6 + 4 unequal charges on the sphere S² with the long-range repulsion −r

10 classical particles lie on the unit sphere in ℝ³: 6 of kind A with charge q = 1 and 4 of kind B with charge q = 6. A pair at chord distance r has the energy qq′ times −r. Enclose the lowest total energy E₀.

Bounds are rounded outwards (lower ones down, upper ones up). Unless stated otherwise, gaps come from the printed bounds.

With t = x·y = 1 − r²/2, two unit charges have f(t) = −(2 − 2t)^(1/2). The zonal polynomials of S² are P₁ = t, P₂ = (3t² − 1)/2, P₃ = (5t³ − 3t)/2, P₄ = (35t⁴ − 30t² + 3)/8, … By the addition theorem, Σ_ij z_i z_j P_k(t_ij) ≥ 0 for any weights z.

First take z = q. Then any h = Σ c_k P_k ≤ f with c₁, c₂, … ≥ 0 gives E₀ ≥ [900c₀ − 150h(1)]/2, as Σq = 30 and Σq² = 150. That is the Delsarte–Yudin problem for M = 6 equal particles. If their low multipoles vanished, a particle's partners would have Σ t^j = M⟨t^j⟩ − 1, with the uniform average ⟨t^j⟩, that is −1, 1, −1, … The best h of degree m touches f at the nodes t of their Gauss or Radau rule, with weights w, and proves 75 Σ w f. The table uses the unrounded t and w.
m | t (w) | f(t) | lower bound
1 | −1/5 (5) | −1.549 | −580.95
2 | −1 (1), 0 (4) | −2.000, −1.414 | −574.27

A single h touches f at the same t for all pairs, whatever their charges. Instead give pairs of the kinds a and b their own h_ab = c_ab + Σ G_k[a, b] P_k ≤ f. If the matrices G_k are positive semidefinite, each multipole term T_k = ½ Σ_ij q_i q_j G_k[a_i, a_j] P_k(t_ij) is nonnegative, and E is a constant plus Σ_pairs qq′(f − h_ab) + Σ T_k. A certificate of degree 4, checked in interval arithmetic, is
h_AA = −1.34274 + 0.7883 P₁ + 0.1737 P₂ + 0.0731 P₃ + 0.0295 P₄
h_AB = −1.35764 + 0.7397 P₁ + 0.1144 P₂ + 0.0156 P₃ − 0.0023 P₄
h_BB = −1.3782 + 0.6941 P₁ + 0.0754 P₂ + 0.0034 P₃ + 0.0002 P₄
The G_k pass an exact positivity test, with determinants 2.9×10⁻⁶, 9.6×10⁻⁶, 5.2×10⁻⁶, 6.1×10⁻⁷. The constant is qq′c_ab for each pair, less ½q² Σ_k G_k[a, a] for each particle:
E₀ ≥ 15 × (−1.34274) + 144 × (−1.35764) + 216 × (−1.3782) − 3 × 1.0646 − 72 × 0.7731 = −572.18946.

Semidefinite programs give the best certificates. The middle columns are the dual optimum's nearest shell with at least 0.05 partners, as t (partners), and are uncertified.
degree | A around A | A around B | B around B | lower bound | seconds
1 | 0.118 (5) | −0.073 (6) | −0.306 (3) | −580.04 | 0.09
2 | 0.494 (5) | 0.196 (4.24) | −0.223 (2.79) | −573.11 | 0.1
4 | 0.766 (3.07) | 0.222 (4.08) | −0.207 (2.69) | −572.175 | 0.2
5 | 0.81 (2.83) | 0.236 (3.75) | −0.194 (2.64) | −572.024 | 0.3
9 | 0.839 (2.49) | 0.249 (3.34) | −0.185 (2.63) | −571.964 | 0.5
16 | 0.839 (2.49) | 0.249 (3.34) | −0.185 (2.63) | −571.964 | 0.9

The best of 800 numerical descents (point group Cs) has its nearest pairs in these ranges (up to four in a row).
pairs | t (partners) | energy of all such pairs
A around A | 0.9 to 0.8 (2), 0.56 (0.33), 0.46 (0.33), 0.39 (0.67) | −15.309
A around B | 0.38 to 0.35 (0.75), 0.29 to 0.24 (2), 0.16 (0.5), −0.05 (0.25) | −211.370
B around B | −0.14 to −0.22 (2.5), −0.83 (0.5) | −345.161
So −571.964 ≤ E₀ ≤ −571.840. Relative to the correlation energy (the 71.84 saved over random positions), the gap is 3.4% with a single h of degree 2, and with matrices 11% at degree 1, 1.8% at 2, 0.47% at 4, 0.26% at 5, 0.17% at 9 and 0.17% at 16.

From unrounded values, the last gap comes from T₅ (29%), T₄ (19%), T₆ (13%), f − h on BB pairs (12%) and other terms, each no larger (27% in all). In the degree-16 certificate, the top eigenvectors of G₁, G₂, …, times the charges, weight a B 5.6, 3.89, 1.26, −0.81, −1.71 times as much as an A, against the charge ratio 6.